Bounds on the strength of the ¹A₁ → ¹B₁ line of GeS

GeS has a bond of 2.03 Å, with z pointing from Ge to S. Ĥ is the Coulomb Hamiltonian of 10 electrons (38 more are frozen) in 8 orbitals: 10σ² 11σ² 12σ² 5π⁴ of Hartree–Fock (RHF) in cc-pVTZ, and the 3 virtual combinations closest to the STO-3G space. Its rounded integrals define a finite-basis problem, not the continuum one. Energies are in mEh, with totals counted from E(RHF) = −2472.988 Eh. The Fock levels are 10σ −923 (76% on S), 11σ −584 (60% on Ge), 12σ −381 (58% on Ge), 5π −374 (79% on S), 6π 94 (79% on Ge) and 13σ 378 (58% on Ge). Percentages are uncertified weights of orbitals on atoms and, below, of vectors in excitations i → a of the RHF determinant (only the largest are listed). The active orbitals are then relaxed to minimize the mean energy of the two states below (CASSCF), and keep their names.

ψ₀ is the lowest of 328 ¹A₁ states and ψ₁ the lowest of 288 ¹B₁ states (in C₂v), ω above it. In the full point group, either may be one component of a degenerate level. Bound T = |⟨ψ₁|Σx|ψ₀⟩|, with the sum over electrons, in bohr, and this component's oscillator strength f = ⅔ωT² (ω in Eh), given sharp floors under the next level of each symmetry. The trial pairs φ₀, φ₁ start from the determinant with RHF's occupations and its best combination of single excitations (rank 0/1), and are improved by configuration interaction up to the given excitation ranks. Bounds are rounded outwards. Widths are taken from the printed bounds; other table entries, intermediate steps and diagnostics use unrounded values.

As an exception, the bounds on f come from the printed ones on T and ω. The sines s₀ and s₁ and the margin e are rounded up, and the percentage after “at least” down.

ψ₁ is 91% 12σ → 6π. The second levels, rounded down and proved by untimed Cholesky factorizations, are β = 109 for ¹A₁ (89% 5π → 6π) and 236 for ¹B₁ (67% 12σ 5π → 6π²). Filling the highest eigenvalues of x in these orbitals, 1.41, 1.04, 0, 0 and 0, with 10 electrons gives ‖Σx‖ ≤ 5.0.

A trial state with mean energy E and spread σ is within an angle tan θ ≤ σ/(β − E) of its target; call the resulting sines s₀ and s₁. Let t = |⟨φ₁|Σx|φ₀⟩|, and let Δ_j = √(‖Σx φ_j‖² − t²) be the size of whatever else the operator makes of φ_j. Splitting each ψ along and across its φ, Cauchy–Schwarz puts T within e = s₁Δ₀ + s₀Δ₁ + s₀s₁‖Σx‖ of t cos θ₀ cos θ₁.

At rank 4/5, tan θ₀ ≤ 30.39/(109 + 65.48) and tan θ₁ ≤ 6.152/(236 − 93.42), so s₀ = 0.172 and s₁ = 0.0432. There t = 0.3856, Δ₀ = 1.61 (90% 11σ → 6π) and Δ₁ = 1.33 (57% 11σ 12σ → 6π² and 24% 12σ² → 6π²). So e = 0.0432×1.61 + 0.172×1.33 + 0.172×0.0432×5.0 ≈ 0.34, and T lies between 0.9843×0.3856 − e and 0.3856 + e, in [0.04, 0.72]. Temple's corrections σ²/(β − E) are 5.29 and 0.265, which put ω in [158.6, 164.2] about E₁ − E₀ = 158.90.
trial pair | dimensions | ms | t | Δ₀ | Δ₁ | s₀ | s₁ | T | ω | f
rank 0/1 | 1/4 | 0.3 | 0.4867 | 1.72 | 1.44 | 0.929 | 0.959 | [0, 8.0] | [−702, 804] | ≤ 35
rank 2/3 | 44/115 | 2 | 0.4075 | 1.62 | 1.33 | 0.511 | 0.479 | [0, 3.1] | [116, 218] | [0, 1.4]
rank 3/4 | 127/220 | 4 | 0.3889 | 1.62 | 1.33 | 0.391 | 0.259 | [0, 1.9] | [146, 188] | [0, 0.46]
rank 4/5 | 251/277 | 7 | 0.3856 | 1.61 | 1.33 | 0.172 | 0.0432 | [0.04, 0.72] | [158.6, 164.2] | [0, 0.057]
rank 5/6 | 309/288 | 9 | 0.3853 | 1.61 | 1.33 | 0.0326 | <10⁻⁷ | [0.341, 0.429] | [159.28, 159.48] | [0.0123, 0.0196]

At rank 4/5, 68% of e comes from the lower state's angle alone; the upper state is 143 below its β, and the lower one 174. At rank 5/6, where one trial state is all but exact, T's interval, of first order in the errors, is 23% of its middle wide, while ω's, of second order, is 0.13%. This space has no diffuse or outer correlating orbitals, so the real line can lie far from the model's. The starting pair gives f = 0.0246, at least 25% too high.

Varying Ge–S, with new orbitals, rank 5/6 gives (omitting any geometry where the exact T or ω is too small, or ψ₁ is far from the starting φ₁):
Ge–S | upper state | s₀ | s₁ | T | ω
1.80 Å | 92% 12σ → 6π | 0.0231 | <10⁻⁷ | [0.536, 0.600] | [178.49, 178.63]
2.03 Å | 91% 12σ → 6π | 0.0326 | <10⁻⁷ | [0.341, 0.429] | [159.28, 159.48]
2.40 Å | 87% 12σ → 6π | 0.105 | <10⁻⁷ | [0.01, 0.29] | [121.4, 122.6]
2.70 Å | 74% 12σ → 6π | 0.268 | <10⁻⁷ | [0, 0.41] | [92.1, 97.2]

So T falls at each step up to 2.40 Å. The energy ω falls at each step from 1.80 Å to 2.70 Å.